Partition function of an Ising antiferromagnet on a wheel of 6 spokes

Spins σ = ±1 on sites a to g have H = −ΣJσσ′ over 12 bonds.
J = −1: ab, ac, ad, ae, af, ag, bc, bg, cd, de, ef, fg
Bound ln Z at kT = 2.

Bounds are rounded outwards (lower ones down, upper ones up), and the gaps between them come from the printed numbers.

As a trial state, keep only the tree ag, bc, bg, cd, de, ef. Correlations multiply along it, with t = tanh(1/2) = 0.4621, so the other bonds' J⟨σσ⟩ are: ab via g, −t²; ac via gb, t³; ad via gbc, −t⁴; ae via gbcd, t⁵; af via gbcde, −t⁶; fg via edcb, t⁵. Gibbs–Bogoliubov adds (−t² + t³ − t⁴ + 2t⁵ − t⁶)/T to 7 ln 2 + 6 ln cosh(1/2), so ln Z ≥ 5.508. Retuning the tree's correlations gives 5.525, with ag moving most, to −0.36.

If a random tree contains each bond with probability ρ, then H is the mean of tree models with couplings J/ρ, and convexity bounds ln Z from above. With the two trees
ac, ad, ae, bg, ef, fg
ab, af, ag, bc, cd, de
equally likely, ln Z ≤ 7 ln 2 + 6 ln cosh(1) ≤ 7.455. Over all 320 spanning trees, ρ is the effective resistance: 9/20 on ab, ac, ad, ae, af, ag; 11/20 on bc, bg, cd, de, ef, fg. That gives 7.468.

Any n sites can hold Σρ ≤ n − 1, and within that limit the best ρ evens out |J|/ρ. The densest part is the whole graph, with Σ|J| = 12 for six tree bonds. So ln Z ≤ 7 ln 2 + 6 ln cosh(1) ≤ 7.455, whatever the signs.

Splitting Z by the relative signs of some spins merges them into one, which feels the sum of their fields. Each line bounds one branch's ln Z with its own best ρ, after any constant ΣJσσ′/T among the merged spins.
a = b: field −2c − d − e − f − 2g; −1/2 + 6 ln 2 + 5 ln cosh(11/10) ≤ 6.2186
a = −b: field −d − e − f; 1/2 + 6 ln 2 + 3 ln cosh(5/6) + 2 ln cosh(1/2) ≤ 5.8387
a = b = e: field −2c − 2d − 2f − 2g; −1 + 5 ln 2 + 4 ln cosh(5/4) ≤ 5.009
a = b = −e: field −2c − 2g; 5 ln 2 + 2 ln cosh(1) + 2 ln cosh(1/2) ≤ 4.574
a = −b = e: field −2d − 2f; 5 ln 2 + 2 ln cosh(1) + 2 ln cosh(1/2) ≤ 4.574
a = −b = −e: field 0; 1 + 5 ln 2 + 2 ln cosh(1/2) ≤ 4.706
a = b = e = c: field −3d − 2f − 2g; −2 + 4 ln 2 + ln cosh(3/2) + 2 ln cosh(5/4) ≤ 2.900
a = b = e = −c: field −d − 2f − 2g; 4 ln 2 + 2 ln cosh(5/4) + ln cosh(1/2) ≤ 4.165
a = b = −e = c: field −d − 2g; −1 + 4 ln 2 + ln cosh(1) + 2 ln cosh(1/2) ≤ 2.447
a = b = −e = −c: field d − 2g; 1 + 4 ln 2 + ln cosh(1) + 2 ln cosh(1/2) ≤ 4.447
a = −b = e = c: field −3d − 2f; 4 ln 2 + ln cosh(3/2) + ln cosh(1) + ln cosh(1/2) ≤ 4.182
a = −b = e = −c: field −d − 2f; 4 ln 2 + ln cosh(1) + 2 ln cosh(1/2) ≤ 3.447
a = −b = −e = c: field −d; 1 + 4 ln 2 + 2 ln cosh(1/2) ≤ 4.013
a = −b = −e = −c: field d; 1 + 4 ln 2 + 2 ln cosh(1/2) ≤ 4.013
The table sums Z over the branches, giving each its own retuned tree for the lower bound. The spins are picked greedily for the upper bound, in an untimed search. Gaps are relative to ln Z − 7 ln 2, which by enumeration is 1.005.
spins merged | ln Z ≥ | ln Z ≤ | gap | time
ab | 5.739 | 6.740 | 99.6% | 0.05 s
abe | 5.847 | 6.119 | 27% | 0.02 s
abec | 5.852 | 5.959 | 11% | 0.04 s

Of six rings of 3 bonds, all are frustrated; of six rings of 4 bonds, none is frustrated. Enumeration gives the levels −6 (×4), −4 (×18), −2 (×36), 0 (×32), … and ln Z = 5.857. Bethe's choice ρ = 1 gives 6.293, which the bounds already show to be too high. At other temperatures, without branching, ln Z is bounded as follows.
T | tree ≥ | exact | reweighted ≤
8 | 4.89 | 4.94 | 5.04
4 | 5.02 | 5.15 | 5.58
1 | 7.50 | 7.97 | 12.81
1/2 | 13.38 | 13.47 | 24.70